Quantum free energy of scalar vibrations on the stacked checkerboard lattice with two types of bond at T = 1/4

The infinite stacked checkerboard lattice has sites A and B in each cell (r₁,r₂,r₃). With a bare letter meaning cell 0, the bonds of type 1 are the translates of A–A(0,0,1), A–B, A–B(1,0,0), A–B(0,−1,0), A–B(1,−1,0) and B–B(0,0,1); those of type 2 are the translates of A–A(1,0,0) and B–B(0,1,0). Each site has one displacement u, with mass 1. Bonds have energy ½κ(u − u′)², with κ = 1 on type 1 and 2 on type 2. With ħ and Boltzmann's constant 1, bound W, the excess of the quantum over the classical free energy per mode.

Bounds are rounded outwards (lower ones down, upper ones up), and the gaps between them come from the printed numbers.

W is the mean of g = T ln(sinh y/y), y = 2√x, over the eigenvalues x = ω² of D, the matrix of force constants. As a sum of T ln(1 + x/ν²) over Matsubara frequencies ν, g(x) has derivatives of alternating sign. The largest absolute row sum of D is 20, so x ≤ 20.

Summing the squares in a row of Dᵏ gives the diagonal of D²ᵏ.
D²: 10² + 2×2² + 6×1² = 114; D⁴: 114² + 2×38² + 2×20² + 4×16² + 6×4² + 18×2² + 6×1² = 17882.

For k = 0, 1, …, the moments mₖ = ⟨xᵏ⟩ begin 1, 10, 114, 1396, 17882, 236340, 3197724, 44074824. The means of (20 − x)xᵏ begin 10, 86, 884, 10038, 121300, 1529076.

A Gauss, Radau or Lobatto rule replaces the spectrum by a few weighted nodes with the same moments up to order K, fixing none, one or both ends of x's range as nodes. The others are the roots of a polynomial that is orthogonal under the weight which vanishes at those ends. The rule integrates a Hermite interpolant of g, whose remainder has one sign, so rules with a node at 0 give lower bounds and the others upper bounds.
K = 1: Lobatto gives (1/2) g(0) + (1/2) g(20), so W ≥ 0.757.
   Gauss gives g(10), so W ≤ 0.947.
K = 2: Radau gives (7/57) g(0) + (50/57) g(57/5), so W ≥ 0.910.
   Radau gives (50/57) g(43/5) + (7/57) g(20) ≈ 0.7463 + 0.1861, so W ≤ 0.933.
K = 3: Lobatto gives (361/4420) g(0) + 0.86067 g(442/43) + (241/4180) g(20) ≈ 0 + 0.8307 + 0.0873, so W ≥ 0.9180.
   Gauss, from the roots of 7x² − 128x + 482, gives 0.38835 g((64 − 19√2)/7) + 0.61165 g((64 + 19√2)/7) ≈ 0.23161 + 0.69390, so W ≤ 0.9256.
K = 4: Radau, from the roots of 241x² − 4919x + 22433, gives 0.0319618 g(0) + 0.465865 g(6.8787) + 0.502173 g(13.532) ≈ 0 + 0.33716 + 0.58608, so W ≥ 0.9232.
   Radau, from the roots of 361x² − 6089x + 20453, gives 0.311068 g(4.6299) + 0.672286 g(12.237) + 0.0166462 g(20) ≈ 0.1673 + 0.7324 + 0.0252, so W ≤ 0.9249.
K = 5: Lobatto, from the roots of 20453x² − 389552x + 1616939, gives 0.02314 g(0) + 0.3942844 g(6.112362) + 0.5747805 g(12.93384) + 0.007794 g(20) ≈ 0 + 0.261523 + 0.650438 + 0.011808, so W ≥ 0.92376.
   Gauss, from the roots of 717x³ − 19178x² + 149821x − 312850, gives 0.1683188 g(3.332897) + 0.4758991 g(9.228441) + 0.3557821 g(14.18622) ≈ 0.069951 + 0.425719 + 0.428761, so W ≤ 0.92444.
K = 6: Radau, from the roots of 31285x³ − 924193x² + 8320982x − 21785689, gives 0.01193 g(0) + 0.24276 g(4.6111) + 0.470769 g(10.3776) + 0.27454 g(14.552) ≈ 0 + 0.13012 + 0.45744 + 0.33660, so W ≥ 0.92416.
   Radau, from the roots of 74837x³ − 1870795x² + 13429494x − 25236751, gives 0.13337 g(2.9452) + 0.42698 g(8.3647) + 0.436879 g(13.6883) + 0.002774 g(20) ≈ 0.05018 + 0.35611 + 0.51388 + 0.00420, so W ≤ 0.92437.

Gaps are relative to the last row's midpoint, W ≈ 0.924, and some odd K are skipped.
K | W ≥ | W ≤ | gap/W
6 | 0.92416 | 0.92437 | 0.023%
7 | 0.924210 | 0.924298 | 0.0095%
8 | 0.924257 | 0.924288 | 0.0034%
10 | 0.9242706 | 0.9242755 | 0.00053%
12 | 0.92427274 | 0.92427359 | 9.2×10⁻⁵%
These rules and 16 exact moments took 0.08 s. The Wigner–Kirkwood series begins 5/3 − 38/15 + 22336/2835 − 143056/4725 ≈ −23.26, with growing terms. At K = 8, knowing only x ≤ 40 gives W ≤ 0.924293, and having no ceiling W ≤ 0.924298, which multiply the gap by 1.2 and 1.3.

Doubling the mass of every A changes the moments to 1, 15/2, 283/4, 3069/4, 145539/16, …, and K = 12 then gives 0.7414252 ≤ W′ ≤ 0.7414266. The reduced isotopic partition-function ratio r per A has ln r = 2(W − W′)/T, so 1.462769 ≤ ln r ≤ 1.462788, where Bigeleisen and Mayer's first-order formula gives 3.33.